Bounds on the spread of a 10σ hole in HGeP

HGeP is linear, in the order H–Ge–P along z. It has Ge–H = 1.53 Å and Ge–P = 2.01 Å. Ĥ is the Coulomb Hamiltonian of 10 electrons (38 more are frozen) in 9 orbitals: 10σ² 11σ² 12σ² 5π⁴ of Hartree–Fock (RHF) in cc-pVDZ, and the 4 virtual combinations closest to the STO-3G space. Its rounded integrals define a finite-basis problem, not the continuum one. Energies are in eV, with totals counted from E(RHF) = −2416.588 Eh. The Fock levels are 10σ −22.02 (54% on P), 11σ −17.35 (45% on Ge), 12σ −11.53 (61% on P), 5π −8.59 (58% on P), 6π 3.78 (58% on Ge), 13σ 4.66 (36% on P) and 14σ 17.41 (52% on Ge). Percentages are uncertified weights of orbitals on atoms and, below, of vectors in excitations i → a of the RHF determinant (only the largest are listed).

ψ is the lowest of 1436 ¹A₁ states (in C₂v). An electron is suddenly removed from 10σ. Bound the probability F(t) that the ion is left less than t above ψ, from k Lanczos steps on the normalized hole state. Their diagonal and off-diagonal elements a_k and b_k are fixed by its first 2k energy moments (ψ comes from an untimed, verified diagonalization). Bounds are rounded outwards. Widths are taken from the printed bounds; other table entries, intermediate steps and diagnostics use unrounded values.

The 10σ spin orbital has occupation 0.9940, and its hole spreads over 2308 ²A₁ states with mean a₁ = 22.167, against Koopmans' 22.02. The variance, b₁² = 4.373², is 25% 11σ 5π → 6π, 12% 12σ 5π → 6π and 11% 11σ 12σ → 13σ. By Cantelli, F(14) ≤ 4.373²/(4.373² + 8.167²) ≈ 0.223 and F(38) ≥ 15.833²/(4.373² + 15.833²) ≈ 0.929.

With a₂ = 30.204 and b₂ = 11.241, the orthonormal polynomials at t = 26 are p₁ = 3.833/4.373 = 0.8765 and p₂ = (−4.204×0.8765 − 4.373)/11.241 = −0.7168. So a line at 26 can hold at most 1/(1 + 0.8765² + 0.7168²) ≈ 0.439. It does so when the Lanczos matrix is extended to 3×3 with the diagonal element 26 − 11.241×0.8765/(−0.7168) ≈ 39.7, which gives the rounded weights 0.5524 at 18.7, 0.4382 at 26 and 0.0094 at 47.4. By the Chebyshev–Markov–Stieltjes inequalities, its weight below t, without and with that line, encloses the true one: F(26) is in [0.552, 0.991]. No gap is needed.

The chain goes on with (a, b) = (38.0, 14.8), (47.7, 21.0), …, and 32 steps take 180 ms. The table bounds F(t), and its last row the most that any cell of a fine partition of the energy axis can hold:
t | k = 1 | k = 2 | k = 4 | k = 8 | k = 16 | k = 32
14 | [0, 0.223] | [0, 0.103] | [0, 0.052] | [0, 0.044] | [0.003, 0.015] | [0.004, 0.005]
18 | [0, 0.525] | [0, 0.431] | [0, 0.416] | [0.009, 0.337] | [0.032, 0.258] | [0.047, 0.111]
20 | [0, 0.803] | [0, 0.801] | [0.033, 0.686] | [0.058, 0.631] | [0.162, 0.496] | [0.321, 0.393]
22 | [0, 0.999] | [0.067, 0.952] | [0.161, 0.890] | [0.232, 0.830] | [0.324, 0.712] | [0.365, 0.546]
24 | [0.149, 1] | [0.337, 0.979] | [0.363, 0.970] | [0.442, 0.946] | [0.541, 0.911] | [0.709, 0.869]
26 | [0.434, 1] | [0.552, 0.991] | [0.604, 0.984] | [0.666, 0.973] | [0.786, 0.941] | [0.832, 0.911]
30 | [0.762, 1] | [0.771, 1] | [0.853, 0.993] | [0.888, 0.987] | [0.910, 0.981] | [0.936, 0.973]
38 | [0.929, 1] | [0.946, 1] | [0.961, 1] | [0.971, 0.998] | [0.979, 0.995] | [0.983, 0.993]
any one line | ≤ 1 | ≤ 0.92 | ≤ 0.74 | ≤ 0.61 | ≤ 0.49 | ≤ 0.43

Diagonalization (uncertified) finds the main lines 0.16 at 18.41 (26% 12σ 5π → 6π), 0.15 at 18.91 (27% 11σ 5π → 6π), 0.19 at 22.64 (24% 12σ 5π² → 6π²) and 0.17 at 22.93 (16% 10σ hole). The widest interval left, at t = 22, is 0.64 eV from the line at 22.64. At k = 16, the moments prove that no state of the ion holds half of the 10σ hole, so the orbital picture fails for it.

For each hole, the same bounds on F at a window's two ends bound the weight in it:
hole | occupation | a₁ | b₁ | k | heaviest Ritz line | window | weight in it
10σ | 0.994 | 22.17 | 4.37 | 32 | 0.387 at 22.62 | 21 to 25 | [0.368, 0.540]
11σ | 0.987 | 17.50 | 4.38 | 32 | 0.419 at 16.28 | 14 to 18 | [0.804, 0.813]
12σ | 0.979 | 12.02 | 4.34 | 32 | 0.919 at 10.95 | 9 to 13 | [0.918, 0.919]
5π | 0.964 | 9.26 | 2.82 | 32 | 0.972 at 8.83 | 7 to 11 | [0.972, 0.973]